A two-electron quantum dot, between two solvable couplings

Two electrons in ℝ² have H = ½(p₁² + p₂² + r₁² + r₂²) + V in oscillator units, with V = 7/r at distance r. In effective atomic units that is ω = 1/49. E is the lowest level with relative angular momentum 3 (a triplet) and an unexcited centre of mass.

Bounds are rounded outwards (lower ones down, upper ones up), and λ's fraction of the way between the solvable couplings is rounded down. Relative errors come from the printed numbers.

Write the state as f(r) times the free r³ exp(−r²/4). On f, H = 5 + K + V, and means ⟨…⟩ have the weight r⁷ exp(−r²/2). Here Krᵏ = k rᵏ − k(k + 6) rᵏ⁻². With V = λ/r and ε = E − 5, f = Σcₖrᵏ needs k(k + 6)cₖ = λcₖ₋₁ + (k − 2 − ε)cₖ₋₂, with c₀ = 1.

To end at degree 2 the series needs ε = 2, and then c₁ = (1/7)λ, c₂ = −1/8 + (1/112)λ² and c₃ = −(5/504)λ + (1/3024)λ³. The largest zero of c₃, λ² = 30, λ ≈ 5.47723, gives the nodeless ground state f ≈ 1 + 0.7825r + 0.1429r².

To end at degree 3 the series needs ε = 3, and then c₁ = (1/7)λ, c₂ = −3/16 + (1/112)λ², c₃ = −(53/3024)λ + (1/3024)λ³ and c₄ = 3/640 − (1/1512)λ² + (1/120960)λ⁴. The largest zero of c₄, λ² = 40 + √1033, λ ≈ 8.49355, gives likewise f ≈ 1 + 1.213r + 0.4566r² + 0.05376r³.

ε(λ) is concave, being a minimum of linear functions, and λ = 7 lies at least 0.50484 of the way from 5.47723 to 8.49355, so ε ≥ 2 + 0.50484 ≥ 2.5048. The two exact states, used as trial states, give the tangents 2 + 1.52277 × 0.34197 ≤ 2.5208 and 3 − 1.49355 × 0.32176 ≤ 2.5195, whose slopes are their means of 1/r. The chord can be rescaled. Give the first problem 0.51 of the relative kinetic energy and 0.433 of the trap, and the second the rest. They use 5.47723(0.51³ × 0.433)^¼ + 8.49355(0.49³ × 0.567)^¼ ≈ 6.9979 of λ, so ε ≥ 6√(0.51 × 0.433) + 7√(0.49 × 0.567) − 4 ≥ 2.5092.

At λ = 7 itself, take ε = 2.469, the best from a scan, and stop at degree 3, working with exact coefficients and rounding only for display:
f ≈ 1 + r + 0.28319r² + 0.019012r³
(K + V − 2.469)f ≈ 0.0002661r² + 0.01010r³.
Both are positive, so Barta gives ε ≥ 2.469.
With 2.827 and degree 2:
f ≈ 1 + r + 0.26081r²
(K + V − 2.827)f ≈ −0.001313r − 0.2157r².
Their signs differ everywhere, so the mean energy is lower and ε ≤ 2.827.

⟨Krᵏ⟩ = 0 and ⟨r⟩ = μ = (35/16)√(π/2) ≈ 2.741625 give ⟨r²⟩ = 8, ⟨r³⟩ = 9μ, ⟨r⁴⟩ = 80, ⟨r⁵⟩ = 99μ and ⟨r⁶⟩ = 960. So Barta's unrounded f has ⟨f²⟩ ≈ 46.655, mean 2.469 + 0.0435754 and variance 0.0002296. The series ends at degree 4 with one change of sign at λ ≈ 5.771, where the second level is therefore at least 4, and it rises with λ, so Temple subtracts 0.0002296/(4 − 2.5125754).

Against the estimate ε ≈ 2.51245425 from 14 powers:
method | ε | relative error
chord | ≥ 2.5048 | 0.30%
rescaled chord | ≥ 2.5092 | 0.13%
series of degree 3 | ≥ 2.469 | 1.7%
Temple | ≥ 2.512421 | 0.0013%
better tangent | ≤ 2.5195 | 0.28%
series of degree 2 | ≤ 2.827 | 13%
mean of Barta's f | ≤ 2.51258 | 0.0050%
Hence 7.512421 ≤ E ≤ 7.51258.